Bounds from closed walks for the mass-imbalanced Hubbard model on the Bernal stack of honeycomb lattices at n = 1

Spin-½ electrons move on an infinite three-dimensional lattice with sites A, B, C and D in each cell. Each cell's bonds, with the far end's cell offset in brackets, are of two types:
  α (in the layers): A–B, C–D, B–A(1,0,0), D–C(1,0,0), B–A(0,1,0), D–C(0,1,0)
  β (between layers): B–C, C–B(0,0,1)
Coordination numbers are 3 for A and D, and 5 for B and C.

  H = Σ_bonds [−t↑ T↑_ij − t↓ T↓_ij] + Σ_sites U d_i,

with T↑_ij = c†_i↑ c_j↑ + h.c., T↓_ij = c†_i↓ c_j↓ + h.c., n_i = n_i↑ + n_i↓ and d_i = n_i↑ n_i↓. Here t↑ = 1, t↓ = 0.4 and U = 8. There is n = 1 electron per site, with any magnetization, and e is the ground-state energy per site. What do closed walks prove about e and ⟨d⟩?

Bounds are rounded outwards (lower ones down, upper ones up). Gaps come from the printed bounds, as does the percentage after “at least”, which is rounded down.

The Langer–Mattis bound. The lattice is bipartite, with A and C on one side and B and D on the other, so averaging over particle–hole conjugation makes every ⟨n_iσ⟩ = ½. Then b_iσ = (2n_i,−σ − 1)c_iσ has {b, b†} = 1 and ⟨{c, b†}⟩ = 0, so c and b obey Pauli's principle as two orbitals would. Since d = (c†b + b†c)/4 + n_σ/2, H is quadratic in them apart from U/4 per site, and a level ε of the spin-up hopping matrix gives the block [[ε, 10/7], [10/7, 0]] for spin up and 0.4 times that for spin down, with U shared in the ratio of the hoppings. Filling the negative levels gives
  e ≥ 2 − avg √(0.49ε² + 4),
where avg is the mean over that matrix's spectrum. The Fermi sea of the mean hopping in a staggered magnetic field ±Δ has ⟨d_i⟩ = ¼ − m_i², m_i being its staggered shift of ⟨n_i↑⟩. With |U|m² ≥ 2Δm − Δ²/|U|,
  e ≤ 2 + Δ²/8 − avg √(0.49ε² + Δ²).

At wave vector k the levels solve ε⁴ − (8 + 4 cos k₁ + 4 cos k₂ + 2 cos k₃ + 4 cos(k₁ − k₂))ε² + 15 + 16 cos k₁ + 16 cos k₂ + 2 cos 2k₁ + 4 cos(k₁ + k₂) + 16 cos(k₁ − k₂) + 2 cos 2k₂ + 4 cos(2k₁ − k₂) + 4 cos(k₁ − 2k₂) + 2 cos(2k₁ − 2k₂) = 0. Let w count the walks of j steps to each site. Then Σw², averaged over the start, is M_2j = avg ε^2j.
  From A (and likewise D), by j:
    1: 1 on B(−1,0,0), B(0,−1,0), B. Σw² = 3.
    2: 3 on A; 1 on C(−1,0,−1), A(−1,0,0), C(−1,0,0), A(−1,1,0), C(0,−1,−1), A(0,−1,0), C(0,−1,0), C(0,0,−1), C, A(0,1,0), A(1,−1,0), A(1,0,0). Σw² = 21.
    3: 7 on 3 sites; 2 on 9 sites; 1 on 18 sites. Σw² = 201.
    4: 21 on A; 13 on 6 sites; 10 on 6 sites; 4 on 6 sites; 3 on A(0,0,−1), A(0,0,1); 2 on 18 sites; 1 on 24 sites. Σw² = 2265.
    5: 67 on 3 sites; 30 on 9 sites; 19 on 6 sites; 17 on 12 sites; 6 on 18 sites; 3 on 18 sites; 2 on 21 sites; 1 on 18 sites. Σw² = 28113.
    6: 201 on A; 163 on 6 sites; 114 on 6 sites; 78 on 6 sites; 57 on A(0,0,−1), A(0,0,1); 45 on 12 sites; 36 on 6 sites; 28 on 12 sites; 25 on 6 sites; 21 on 6 sites; 9 on 12 sites; 8 on 6 sites; 6 on 18 sites; 4 on 12 sites; 3 on 38 sites; 1 on 24 sites. Σw² = 371235.
  From B (and likewise C), by j:
    1: 1 on C(0,0,−1), A, C, A(0,1,0), A(1,0,0). Σw² = 5.
    2: 5 on B; 1 on D(−1,0,−1), B(−1,0,0), D(−1,0,0), B(−1,1,0), D(0,−1,−1), B(0,−1,0), D(0,−1,0), B(0,0,−1), D(0,0,−1), D, B(0,0,1), B(0,1,0), B(1,−1,0), B(1,0,0). Σw² = 39.
    3: 9 on C(0,0,−1), C; 7 on 3 sites; 2 on 15 sites; 1 on 14 sites. Σw² = 383.
    4: 39 on B; 14 on 6 sites; 13 on 8 sites; 4 on 6 sites; 3 on 12 sites; 2 on 18 sites; 1 on 14 sites. Σw² = 4339.
    5: 91 on C(0,0,−1), C; 67 on 3 sites; 36 on 12 sites; 30 on 3 sites; 19 on 6 sites; 17 on 8 sites; 6 on 18 sites; 4 on 12 sites; 3 on 30 sites; 2 on 3 sites; 1 on 14 sites. Σw² = 53895.
Carried on to j = 6, this gives M_2 = (2 × 3 + 2 × 5)/4 = 4, M_4 = (2 × 21 + 2 × 39)/4 = 30, M_6 = (2 × 201 + 2 × 383)/4 = 292, M_8 = (2 × 2265 + 2 × 4339)/4 = 3302, M_10 = 41004 and M_12 = 541470.

In x = ε², the square root has negative even derivatives and positive odd ones. So Gauss's quadrature overestimates its mean, and Radau's, with an extra node at x = 0, underestimates it.
  One Gauss node, at M_2: e ≥ 2 − √(0.49 × 4 + 4) ≥ −0.4414.
  One Radau node, at M_4/M_2 = 7.5 with weight M_2²/M_4 = 8/15, and Δ = 3.8: 2 + 1.805 − (7/15) × 3.8 − (8/15)√(0.49 × 7.5 + 14.44) gives e ≤ −0.2382.
More nodes are zeros of the orthogonal polynomials P_(j+1) = εP_j − a_j P_(j−1), with a_j = 4, 3.5, 67/14, 2022/469, 288932/67737, ≈4.2203. Numbers marked ≈ are rounded from exact fractions, which the later steps use. An equation with ≈ has rounded coefficients, and the nodes solve the exact one. Each sum is of weight × square root, and its bound is certified from unrounded values.
  Gauss, to M_6: 7x² − 86x + 134 = 0 at 1.83103 and 10.45468; 0.74849 × 2.21296 + 0.25151 × 3.02040 ≈ 2.41604, so e ≥ −0.4161.
  Radau, to M_8, Δ = 3.8: 67x² − 1112x + 3449 = 0 at 4.12866 and 12.46835; 0.29313 × 3.80000 + 0.57718 × 4.05747 + 0.12969 × 4.53315 ≈ 4.04369, so e ≤ −0.2386.
  Gauss, to M_10: 1011x³ − 21092x² + 105025x − 82552 = 0 at 0.96404, 6.16929 and 13.72918; 0.52833 × 2.11480 + 0.39484 × 2.65009 + 0.07683 × 3.27526 ≈ 2.41531, so e ≥ −0.4154.
  Radau, to M_12, Δ = 3.8: x³ − 25.083x² + 173.93x − 298.91 ≈ 0 at 2.57942, 7.97765 and 14.52579; 0.21305 × 3.80000 + 0.48348 × 3.96282 + 0.25278 × 4.28358 + 0.05069 × 4.64302 ≈ 4.04369, so e ≤ −0.2386.
Walks of 16, 24 or 32 steps give −0.4153 ≤ e ≤ −0.2386, in 0.1 s. By Radau's rule the lower formula is at most −0.4152.

Anderson's bound instead spreads one cell of H − μN over equivalent terms of an operator h on the sites C000 A001 B001 C001 A011 A101, numbered from 1, and takes its lowest level over all particle numbers. Sites are named by position, so B100 is site B of cell (1,0,0). The best weights, at μ = 4, round to
  h = −2.4(T↓_23 + T↓_35 + T↓_36)/3 − 0.8(T↓_13 + T↓_34)/2 − 6(T↑_23 + T↑_35 + T↑_36)/3 − 2(T↑_13 + T↑_34)/2 + 16(d_2 + d_5 + d_6)/3 + 16 d_3 − 8(n_2 + n_5 + n_6)/3 − 8 n_3.
With 0, 1, 2, … electrons the lowest levels are about 0.00, −9.87, −13.09, −15.54, −17.68, −17.752, −17.752, −17.752, −17.68, −15.54, −13.09, −9.87, 0.00. The proved minimum gives e ≥ [−17.7517 + 4 × 4]/4 ≥ −0.4380.
Below, U varies, and the best bounds' gap is relative to |upper bound|. Where it is lower, the upper bound is from a state with the down spins frozen on one sublattice.
U | Langer–Mattis | cluster | upper bound | gap
2 | −0.8595 | −0.9782 | −0.7363 | 17%
4 | −0.6456 | −0.7299 | −0.4469 | 44%
8 | −0.4153 | −0.4380 | −0.2386 | 74%
16 | −0.2327 | −0.2266 | −0.1216 | 86%
32 | −0.1209 | −0.1136 | −0.0620 | 83%
The cluster is better at U = 16 and 32. At large U the two formulas tend to −3.92/|U| and −1.96/|U|.

At U = 8, a Hartree–Fock state (local spins up to 0.48, hardly any net spin, densities that differ by up to 0.09 on equivalent sites) improves the upper bound to −0.2698, so at least 17% of the gap between the two 32-step bounds lies on the upper side. Thus −0.4153 ≤ e ≤ −0.2698. The lower bound comes from walks of 32 steps, by a separate certificate that is not shown. Since e is concave in U with slope ⟨d⟩, the chord to U = 32 gives ⟨d⟩ ≥ (−0.1136 + 0.2698)/24 ≥ 0.006, and that to U = 4 gives ⟨d⟩ ≤ (−0.2698 + 0.6456)/4 ≤ 0.094. Uncertified, the lower formula's slope is 0.039, and the best trial state has 0.030.